Contact forces on a line: energy bounds for ABC with masses 1 : 2 : 1

Particles on a continuous line, at zero total momentum, have H = Σpᵢ²/2mᵢ − Σgᵢⱼ δ(xᵢ − xⱼ), with ħ = 1, masses m_A = 1, m_B = 2 and m_C = 1, and couplings g_AC = 2, g_BC = 2 and g_AB = 1, 2 or 5. Bound the bottom E of the spectrum of ABC, and test its stability.

Bounds given as decimals are rounded outwards (lower ones down, upper ones up), and decimal values of ε down. Percentages come from the printed numbers.

Pairs. If the kinetic energy is shared out as Σaᵢⱼpᵢⱼ², with pᵢⱼ conjugate to xᵢ − xⱼ, each attractive pair contributes at least −g²/4a. With μ the reduced mass, the naive a = 1/(4μ) drops the pairs' overall motion, and Hall and Post's a = (mᵢ + mⱼ)/(2μΣm) does not. Their optimized version also mixes spectators' momenta into each pᵢⱼ (particles are numbered alphabetically). Percentages are gaps to the best upper bound, relative to its size.
For g_AB = 1, the attractive pairs AB, AC and BC get a = (3/8, 1/2, 3/8) and E ≥ −2/3 − 2 − 8/3 = −16/3 (55%), or a = (9/16, 1/2, 9/16) and E ≥ −4/9 − 2 − 16/9 = −38/9 (23%). With p₁₂ = (p₁ − p₂)/2 − (3/22)p₃, p₁₃ = (p₁ − p₃)/2 − (2/17)p₂ and p₂₃ = (p₂ − p₃)/2 + (1/50)p₁, the shares can be a = (0.3451, 0.6973, 0.6024), rounded down, and E ≥ −3.819 (11%).
For g_AB = 2, the attractive pairs AB, AC and BC get a = (3/8, 1/2, 3/8) and E ≥ −8/3 − 2 − 8/3 = −22/3 (50%), or a = (9/16, 1/2, 9/16) and E ≥ −16/9 − 2 − 16/9 = −50/9 (14%). With p₁₂ = (p₁ − p₂)/2 − (1/8)p₃, p₁₃ = (p₁ − p₃)/2 and p₂₃ = (p₂ − p₃)/2 + (1/8)p₁, the shares can be a = (0.5289, 0.5867, 0.5289), rounded down, and E ≥ −5.486 (12%).
For g_AB = 5, the attractive pairs AB, AC and BC get a = (3/8, 1/2, 3/8) and E ≥ −50/3 − 2 − 8/3 = −64/3 (68%), or a = (9/16, 1/2, 9/16) and E ≥ −100/9 − 2 − 16/9 = −134/9 (18%). With p₁₂ = (p₁ − p₂)/2 − (1/8)p₃, p₁₃ = (p₁ − p₃)/2 + (1/4)p₂ and p₂₃ = (p₂ − p₃)/2 + (1/3)p₁, the shares can be a = (0.7111, 0.4444, 0.4000), rounded down, and E ≥ −13.54 (6.9%).

Orderings. Cut space into the orderings of the particles, and split each contact's g into shares y and y′ for the two orderings that meet there. In one ordering, give the particles numbers u that step up by y from left to right. Completing the squares |∂ᵢΨ + 2mᵢuᵢΨ|², with Σmu shifted to 0, absorbs those shares and leaves the energy ε = −2[Σmu² − (Σmu)²/Σm], so E ≥ min ε. One choice is y = g/2. Another is Barta's, 2mᵢuᵢ = −∂ᵢ ln ψ for ψ = exp(−Σκᵢⱼ|xᵢ − xⱼ|) with κ = μg, and then ε is ψ's local energy. Mirror images are counted together.
For g_AB = 1, κ = 2/3 (AB), 1 (AC) and 4/3 (BC).
ordering | ε for y = g/2 | 2mu from ψ | its ε
ABC | −19/8 | −5/3, −2/3, 7/3 | −38/9
ACB | −11/2 | −5/3, −1/3, 2 | −22/9
BAC | −3 | −2, −1/3, 7/3 | −34/9
Halving is limited by ACB, where u = (0, 1, 2) and E ≥ −2[9 − 5²/4] = −11/2 (60%). Barta's choice is limited by ABC, and gives E ≥ −38/9 (23%).
For g_AB = 2, κ = 4/3 (AB), 1 (AC) and 4/3 (BC).
ordering | ε for y = g/2 | 2mu from ψ | its ε
ABC | −4 | −7/3, 0, 7/3 | −49/9
ACB | −11/2 | −7/3, −1/3, 8/3 | −41/9
BAC | −11/2 | −8/3, 1/3, 7/3 | −41/9
Halving is limited by ACB, where u = (0, 1, 2) and E ≥ −2[9 − 5²/4] = −11/2 (13%). Barta's choice is limited by ABC, and gives E ≥ −49/9 (11%).
For g_AB = 5, κ = 10/3 (AB), 1 (AC) and 4/3 (BC).
ordering | ε for y = g/2 | 2mu from ψ | its ε
ABC | −107/8 | −13/3, 2, 7/3 | −118/9
ACB | −11/2 | −13/3, −1/3, 14/3 | −134/9
BAC | −19 | −14/3, 7/3, 7/3 | −98/9
Halving is limited by BAC, where u = (0, 5/2, 7/2) and E ≥ −2[37/2 − 6²/4] = −19 (50%). Barta's choice is limited by ACB, and gives E ≥ −134/9 (18%).

Best shares. Maximizing min ε, with y + y′ ≥ g at each contact, is a convex problem, whose solution is rounded here. The last column compares its multipliers with the orderings' probabilities in the best one-term trial state, each rounded so that they add up to 1. For g_AB = 1:
ordering | y | ε | probability
ABC | 0.628, 1.189 | −3.459 | 0.377 / 0.350
ACB | 0.771, 0.811 | −3.458 | 0.330 / 0.367
BAC | 0.372, 1.229 | −3.457 | 0.293 / 0.283
So E ≥ −3.459, and with six decimals in y, E ≥ −3.458 (0.61%, 0.05 s).
For g_AB = 2:
ordering | y | ε | probability
ABC | 1.106, 1.106 | −4.893 | 0.387 / 0.370
ACB | 1, 0.894 | −4.887 | 0.307 / 0.315
BAC | 0.894, 1 | −4.887 | 0.306 / 0.315
So E ≥ −4.893, and with six decimals in y, E ≥ −4.8890 (0.082%, 0.01 s).
For g_AB = 5:
ordering | y | ε | probability
ABC | 2.564, 0.763 | −12.70 | 0.416 / 0.412
ACB | 1.84, 1.237 | −12.70 | 0.234 / 0.219
BAC | 2.436, 0.16 | −12.69 | 0.350 / 0.369
So E ≥ −12.70, and with six decimals in y, E ≥ −12.690 (0.20%, 0.02 s).

Upper bounds. The state exp(−Σ c × gap between neighbours) is continuous if each rate c depends only on the two groups that the gap separates, and an ordering then has weight Π1/c, as does its mirror image.
For g_AB = 1, ψ has c = 5/3 (A|BC), 2 (B|AC) and 7/3 (C|AB), and the weighted mean of its ε gives E ≤ −92/27. Rates (1.7, 2.1, 2.2) give −3.425, and a sum of six such terms gives −3.437 (0.7 s).
For g_AB = 2, ψ has c = 7/3 (A|BC), 8/3 (B|AC) and 7/3 (C|AB), and the weighted mean of its ε gives E ≤ −161/33. Rates (2.3, 2.7, 2.3) give −4.8819, and a sum of six such terms gives −4.8850 (1.1 s).
For g_AB = 5, ψ has c = 13/3 (A|BC), 14/3 (B|AC) and 7/3 (C|AB), and the weighted mean of its ε gives E ≤ −644/51. Rates (4.2, 4.7, 2.5) give −12.650, and a sum of six such terms gives −12.665 (1.5 s).

Result. The same method bounds the fragments, whose energies are the break-up thresholds. For g_AB = 1, −3.458 ≤ E ≤ −3.437. The thresholds obey E(BC) ≥ −4/3, E(AC) ≥ −1 and E(AB) ≥ −1/3, so ABC is stable by at least 2.1. For g_AB = 2, −4.8890 ≤ E ≤ −4.8850. The thresholds obey E(AB) ≥ −4/3, E(BC) ≥ −4/3 and E(AC) ≥ −1, so ABC is stable by at least 3.5. For g_AB = 5, −12.690 ≤ E ≤ −12.665. The thresholds obey E(AB) ≥ −25/3, E(BC) ≥ −4/3 and E(AC) ≥ −1, so ABC is stable by at least 4.3.